Moment hierarchy for the spin-1/2 Heisenberg model on the bond-decorated square-octagon lattice, J = (1, 1)

Spins 1/2 sit on the infinite square-octagon lattice with an extra site on every bond. Its 2D cell has ten sites (A1 to A4, B1 to B4, C1, C2), and C1(0,1) is C1 shifted by (0,1) cells. Each cell's twelve bonds form two symmetry classes:
class 1, J₁ = 1: A1–B1, A1–B2, A2–B1, A2–B3, A3–B3, A3–B4, A4–B2, A4–B4 (making octagons)
class 2, J₂ = 1: A1–C1, A2–C2, A3–C1(0,1), A4–C2(1,0) (making three-site paths)
H = Σ J Sᵢ·Sⱼ counts each bond once, with ħ = 1. Bound the ground-state energy per site, e.

Bounds and proved ranges are rounded outwards (lower ends down, upper ends up), and a tiny safety margin can shift even round values. Gaps and percentages come from the printed numbers.

Let c₁, c₂ be the means of ⟨S·S⟩ over each class. Then e = 0.8 c₁ + 0.4 c₂. Squares give a first bound. Their four-spin terms cancel by S×S = iS, and an unbonded pair is given its extreme S·S.
Let S be A1's spin, and L₁ the sum over B1, B2 and L₂ the spin of C1. For U = −2.5 S − 0.5 L₁ − 0.5 L₂ + iS×(L₁ + L₂) and V = 1.3 + S·(L₁ + L₂),
  0 ≤ U†·U + V² = 6.3775 + 8.1 S·L₁ + 8.1 S·L₂ + L₁² + 2L₁·L₂ + L₂².
On average S·L₁ = 2c₁, S·L₂ = c₂, L₁² ≤ 2, L₁·L₂ ≤ 0.5 and L₂² = 0.75, so 16.2 c₁ + 8.1 c₂ ≥ −10.1275.
Multiplying by 4/81 gives e ≥ −0.5002.

Any state bounds e from above. These repeat a unit along the given cell vectors, perhaps with commuting or disjoint gates on top, so that interval arithmetic can evaluate them on the infinite lattice.
optimized unit | repeated by | e ≤
ten unentangled spins | (1,0) (0,1) | −0.3 + 10⁻⁶
ten spins with 12 commuting gates exp(−iθSᶻSᶻ), one a bond, in local axes | (1,0) (0,1) | −0.4423
one 10-site cluster | (1,0) (0,1) | −0.4400
two 10-site clusters joined by four 4-site gates | (1,1) (1,−1) | −0.4621

The matrix ⟨P†Q⟩ over any list of operators is positive semidefinite in every state. A ground state averaged over symmetries keeps its energy, so entries can be equated under translations and 8 point operations, and many vanish or coincide by spin symmetries and time reversal. Optimizing over the remaining entries, or moments, is a semidefinite program, whose dual certificate is verified in interval arithmetic. Lists are centred on A1, B1 and C1, with 1 included, and reach is the sum of an operator's sites' distances from the centre, in bonds. For example, with A1, B1, C1 as sites 0 to 2, the matrix's real part, summed over components, includes
P \ Q | S₀ | S₁ | S₂ | iS₀×S₁ | iS₀×S₂
S₀ | 3/4 | c₁ | c₂ | −c₁ | −c₂
S₁ | c₁ | 3/4 | ⟨S₁·S₂⟩ | c₁ | 0
S₂ | c₂ | ⟨S₁·S₂⟩ | 3/4 | 0 | c₂
iS₀×S₁ | −c₁ | c₁ | 0 | 3/8 − (1/2)c₁ | (1/2)⟨S₁·S₂⟩
iS₀×S₂ | −c₂ | 0 | c₂ | (1/2)⟨S₁·S₂⟩ | 3/8 − (1/2)c₂

rung | operators added (how many at each centre) | moments | e ≥ | relative gap to −0.4621 | uncertified c₁, c₂ | seconds
1 | Sᵢ to reach 1 (4+3+3) | 6 | −0.9001 | 95% | −0.75, −0.75 | <0.1
2 | Sᵢ to reach 8 (61+63+63) | 176 | −0.9001 | 95% | −0.75, −0.75 | 0.1
3 | Sᵢ·Sⱼ on bonds to reach 9 (27+24+26) | 256 | −0.6292 | 36% | −0.52, −0.52 | 0.2
4 | Sᵢ×Sⱼ on bonds to reach 11 (36+36+36) | 484 | −0.4981 | 7.8% | −0.42, −0.41 | 0.5
5 | rank-2 SᵢSⱼ on bonds to reach 9 (27+24+26) | 484 | −0.4981 | 7.8% | −0.42, −0.41 | 0.5
6 | products of spins two steps apart to reach 4 (36+33+33) | 925 | −0.4866 | 5.3% | −0.41, −0.40 | 1
7 | three-spin products to reach 3 (24+20+20) | 1366 | −0.4751 | 2.8% | −0.40, −0.40 | 2
8 | Sᵢ·Sⱼ on bonds to reach 15 (66+66+66); Sᵢ×Sⱼ on bonds to reach 15 (66+66+66); rank-2 SᵢSⱼ on bonds to reach 15 (66+66+66); products of spins two steps apart to reach 12 (186+186+177); three-spin products to reach 10 (88+80+76) | 4487 | −0.4746 | 2.7% | −0.40, −0.39 | 51
Rank 2 is the symmetric traceless part of the tensor product, and pairs two steps apart get all three products. Three-spin products live on connected triples, as Sᵢ(Sⱼ·Sₖ) and Sᵢ·(Sⱼ×Sₖ). The levels of a two-arm star require 2c₁ ≥ −1, but rungs 1, 2 and 3 have −1.50, −1.50 and −1.04. Rung 4 has −0.84.

Starting from rung 7's −0.4751, each group of operators is either dropped or extended by one shell, and the extensions' gains were used to choose rung 8:
operators | e ≥ if dropped | next reach (how many) | moments | e ≥ if extended
Sᵢ | −0.4783 | not run | – | –
Sᵢ·Sⱼ on bonds | −0.4751 | 11 (36+36+36) | 1437 | −0.4751
Sᵢ×Sⱼ on bonds | −0.4826 | 13 (51+48+46) | 1533 | −0.4751
rank-2 SᵢSⱼ on bonds | −0.4751 | 11 (36+36+36) | 1437 | −0.4751
products of spins two steps apart | −0.4762 | 6 (66+60+57) | 1604 | −0.4749
three-spin products | −0.4866 | 5 (24+28+28) | 1448 | −0.4751
Dropping three-spin products costs most, 0.0115 or 88% of that rung's gap. Of the extensions that were run, that of products of spins two steps apart gains most, 0.0002 or 1.5% of that rung's gap. Adding Sᵢ·Sⱼ on bonds gained 0.2709 at first, but none of that is lost by dropping them now.

Rung 8 raises the −0.5002 worked out above to −0.4746, with a separate certificate that isn't printed. So −0.4746 ≤ e ≤ −0.4621, which is 0.1621 to 0.1746 below the unentangled state's −0.3. Quantum Monte Carlo on 1000 sites at temperature 1/40 gives an uncertified −0.4649 ± 0.0001, 78% of the way from the lower bound to the upper. Minimizing and maximizing a mean under rung 7 and e ≤ −0.4621 bounds it too.
symmetry-averaged mean | rung 8, uncertified | best trial state | proved range
c₁ | −0.396 | −0.391 | −0.433 to −0.345
c₂ | −0.395 | −0.374 | −0.464 to −0.289
S·S on A1–A2 (2 steps) | 0.164 | not run | 0.071 to 0.221
S·S on A1–A3(0,−1) (2 steps) | 0.162 | not run | 0.018 to 0.232
S·S on A1–B3 (3 steps) | −0.156 | not run | −0.260 to 0.007
S·S on A1–C2 (3 steps) | −0.151 | not run | −0.266 to −0.012
S·S on A1–A3 (4 steps) | 0.124 | not run | not run

At other values of J₂, rung 7 and a state with commuting gates, its repeating unit and angles chosen afresh for each row, give these bounds, beside the rung's uncertified means:
J₂ | e ≥ | e ≤ | relative gap | c₁ | c₂ | S·S on A1–A2
0.25 | −0.3787 | −0.3456 | 9.6% | −0.45 | −0.21 | 0.20
0.5 | −0.4043 | −0.3739 | 8.1% | −0.43 | −0.30 | 0.19
0.75 | −0.4373 | −0.4067 | 7.5% | −0.41 | −0.36 | 0.18
1.25 | −0.5159 | −0.4802 | 7.4% | −0.38 | −0.42 | 0.16
1.5 | −0.5586 | −0.5196 | 7.5% | −0.37 | −0.43 | 0.15
2 | −0.6479 | −0.6019 | 7.6% | −0.35 | −0.46 | 0.15